Staging in an intercalation compound, with V₃, V₄, V₅, V₆, V₇ and μ

Each gallery of an infinite layered host is empty or full, n = 0 or 1, and full galleries must be at least 3 apart. The energy is the sum over i of w = V₃nᵢ₋₃nᵢ + V₄nᵢ₋₄nᵢ + V₅nᵢ₋₅nᵢ + V₆nᵢ₋₆nᵢ + V₇nᵢ₋₇nᵢ − μnᵢ. Bound the least energy per gallery, E₀, over all sequences, for (V₃, V₄, V₅, V₆, V₇, μ) = (1, 2, −2, 2, 1, 6), (3, 6, 4, 4, −5, 12) and (2, 2, 2, 1, 2, 6).

A sequence is a walk v → v′ on 19 states, the last seven symbols, and w(x) is the cost of appending x, with × if that is forbidden. For any function u, u(v′) − u(v) telescopes, so E₀ ≥ min [w + u(v′) − u(v)] over all steps. Any cycle's mean cost is an upper bound, and the best u reaches the minimum mean cycle.

For (1, 2, −2, 2, 1, 6), no step is cheaper than appending 1 to 0010000, so E₀ ≥ −2 − 6 = −8.

v | w(0) | w(1)
0000000 | 0 | −6
0000001 | 0 | ×
0000010 | 0 | ×
0000100 | 0 | −5
0001000 | 0 | −4
0001001 | 0 | ×
0010000 | 0 | −8
0010001 | 0 | ×
0010010 | 0 | ×
0100000 | 0 | −4
0100001 | 0 | ×
0100010 | 0 | ×
0100100 | 0 | −3
1000000 | 0 | −5
1000001 | 0 | ×
1000010 | 0 | ×
1000100 | 0 | −4
1001000 | 0 | −3
1001001 | 0 | ×

Write the state as abdegmq. A linear program finds the best polynomial u of each degree.
Karp's algorithm finds the cycle (00001001), which gives E₀ ≤ −13/8. Gaps are relative to the full range of the energy per gallery, from the minimum to the maximum mean cycle, 13/8.
Degree 1, 7 coefficients: u = 2g + 4m + 6q gives E₀ ≥ −2, a gap of 23%.
Degree 2, 17 coefficients: u = (13b + d + 14e + 26g + 39m + 39q − 12bg − 25bm)/8 gives E₀ ≥ −13/8. Then no excess Δ = w + u(v′) − u(v) + 13/8 is negative:

v | u | Δ(0) | Δ(1)
0000000 | 0 | 13/8 | 1/2
0000001 | 39/8 | 13/8 | ×
0000010 | 39/8 | 0 | ×
0000100 | 13/4 | 1/8 | 0
0001000 | 7/4 | 0 | 7/8
0001001 | 53/8 | 0 | ×
0010000 | 1/8 | 25/8 | 0
0010001 | 5 | 0 | ×
0010010 | 5 | 0 | ×
0100000 | 13/8 | 0 | 7/8
0100001 | 13/2 | 0 | ×
0100010 | 27/8 | 3/2 | ×
0100100 | 27/8 | 0 | 15/8
1000000 | 0 | 13/8 | 3/2
1000001 | 39/8 | 13/8 | ×
1000010 | 39/8 | 0 | ×
1000100 | 13/4 | 1/8 | 1
1001000 | 7/4 | 0 | 15/8
1001001 | 53/8 | 0 | ×

Δ vanishes along 0001001 → 0010010 → 0100100 → 1001000 → 0010000 → 0100001 → 1000010 → 0000100 → 0001001, which repeats (00001001), with spacings 5 and 3, so E₀ = (V₃ + V₅ − 2μ)/8 = −13/8. No other cycle ties. A cheapest fault, …(00001001) 0000100001001 (00001001)…, pays 1/8 on 0000100 → 0001000. Now vary μ alone. As E₀ is concave, certificates at the crossings and limits (not shown) prove the whole table.

a ground state | E₀ | range
(0) | 0 | μ ≤ −2
(00001) | (−2 − μ)/5 | −2 ≤ μ ≤ 11/2
(00001001) | (−1 − 2μ)/8 | 11/2 ≤ μ ≤ 27/2
(001) | (3 − μ)/3 | μ ≥ 27/2

For (3, 6, 4, 4, −5, 12), no step is cheaper than appending 1 to 1000000, so E₀ ≥ −5 − 12 = −17.

v | w(0) | w(1)
0000000 | 0 | −12
0000001 | 0 | ×
0000010 | 0 | ×
0000100 | 0 | −9
0001000 | 0 | −6
0001001 | 0 | ×
0010000 | 0 | −8
0010001 | 0 | ×
0010010 | 0 | ×
0100000 | 0 | −8
0100001 | 0 | ×
0100010 | 0 | ×
0100100 | 0 | −5
1000000 | 0 | −17
1000001 | 0 | ×
1000010 | 0 | ×
1000100 | 0 | −14
1001000 | 0 | −11
1001001 | 0 | ×

Karp's algorithm finds the cycle (0001001), which gives E₀ ≤ −25/7. Gaps are relative to the full range, 25/7.
Degree 1, 7 coefficients: u = (12g + 24m + 31q − 20a − 15b − 10d)/4 gives E₀ ≥ −17/4, a gap of 19%.
Degree 2, 17 coefficients: u = (23d + 46e + 67g + 69m + 71q + 19ae − 23a)/7 gives E₀ ≥ −25/7. Then no excess Δ = w + u(v′) − u(v) + 25/7 is negative:

v | u | Δ(0) | Δ(1)
0000000 | 0 | 25/7 | 12/7
0000001 | 71/7 | 23/7 | ×
0000010 | 69/7 | 23/7 | ×
0000100 | 67/7 | 4/7 | 12/7
0001000 | 46/7 | 2/7 | 31/7
0001001 | 117/7 | 0 | ×
0010000 | 23/7 | 2/7 | 17/7
0010001 | 94/7 | 0 | ×
0010010 | 92/7 | 0 | ×
0100000 | 0 | 2/7 | 17/7
0100001 | 71/7 | 0 | ×
0100010 | 69/7 | 0 | ×
0100100 | 67/7 | 0 | 36/7
1000000 | −23/7 | 48/7 | 0
1000001 | 48/7 | 46/7 | ×
1000010 | 46/7 | 46/7 | ×
1000100 | 44/7 | 27/7 | 0
1001000 | 6 | 6/7 | 0
1001001 | 113/7 | 4/7 | ×

Δ vanishes along 0001001 → 0010010 → 0100100 → 1001000 → 0010001 → 0100010 → 1000100 → 0001001, which repeats (0001001), with spacings 4 and 3, so E₀ = (V₃ + V₄ + 2V₇ − 2μ)/7 = −25/7. No other cycle ties. A cheapest fault, …(0001001) 0010001001 (0001001)…, pays 36/7 on 0100100 → 1001001 and 4/7 on 1001001 → 0010010, or 40/7 in all. Now vary μ alone.

a ground state | E₀ | range
(0) | 0 | μ ≤ −5
(0000001) | (−5 − μ)/7 | −5 ≤ μ ≤ 4
(0001001) | (−1 − 2μ)/7 | 4 ≤ μ ≤ 52
(001) | (7 − μ)/3 | μ ≥ 52

For (2, 2, 2, 1, 2, 6), no step is cheaper than appending 1 to 0000000, so E₀ ≥ −6.

v | w(0) | w(1)
0000000 | 0 | −6
0000001 | 0 | ×
0000010 | 0 | ×
0000100 | 0 | −4
0001000 | 0 | −4
0001001 | 0 | ×
0010000 | 0 | −4
0010001 | 0 | ×
0010010 | 0 | ×
0100000 | 0 | −5
0100001 | 0 | ×
0100010 | 0 | ×
0100100 | 0 | −3
1000000 | 0 | −4
1000001 | 0 | ×
1000010 | 0 | ×
1000100 | 0 | −2
1001000 | 0 | −2
1001001 | 0 | ×

Karp's algorithm finds the cycle (001), which gives E₀ ≤ −1. Gaps are relative to the full range, 1.
Degree 1, 7 coefficients: u = (3g + 6m + 9q)/2 gives E₀ ≥ −3/2, a gap of 50%.
Degree 2, 17 coefficients: u = b + 2d + 3e + 3g + 4m + 5q + ag − bq − dm − dq − 2eq gives E₀ ≥ −1. Then no excess Δ = w + u(v′) − u(v) + 1 is negative:

v | u | Δ(0) | Δ(1)
0000000 | 0 | 1 | 0
0000001 | 5 | 0 | ×
0000010 | 4 | 0 | ×
0000100 | 3 | 1 | 0
0001000 | 3 | 0 | 0
0001001 | 6 | 0 | ×
0010000 | 2 | 0 | 0
0010001 | 6 | 0 | ×
0010010 | 5 | 0 | ×
0100000 | 1 | 0 | 0
0100001 | 5 | 0 | ×
0100010 | 5 | 0 | ×
0100100 | 4 | 0 | 0
1000000 | 0 | 1 | 2
1000001 | 5 | 0 | ×
1000010 | 4 | 0 | ×
1000100 | 4 | 0 | 1
1001000 | 3 | 0 | 2
1001001 | 6 | 0 | ×

Δ vanishes along 1001001 → 0010010 → 0100100 → 1001001, which repeats (001), which is stage 3, so E₀ = (V₃ + V₆ − μ)/3 = −1. Other cycles, such as (0001), (00001001) and (000001001), have no excess either. In all, 18 steps on 16 states lie on such cycles. The largest eigenvalue of their adjacency matrix is the root 1.2011 of x⁷ − x⁵ − x⁴ + x³ + x² − x − 1, whose logarithm, 0.183, is the residual entropy per gallery. Now vary μ alone.

a ground state | E₀ | range
(0) | 0 | μ ≤ 0
(00000001) | −μ/8 | 0 ≤ μ ≤ 16/5
(00000001001) | (2 − 2μ)/11 | 16/5 ≤ μ ≤ 15/4
(000001001) | (3 − 2μ)/9 | 15/4 ≤ μ ≤ 6
(001) | (3 − μ)/3 | μ ≥ 6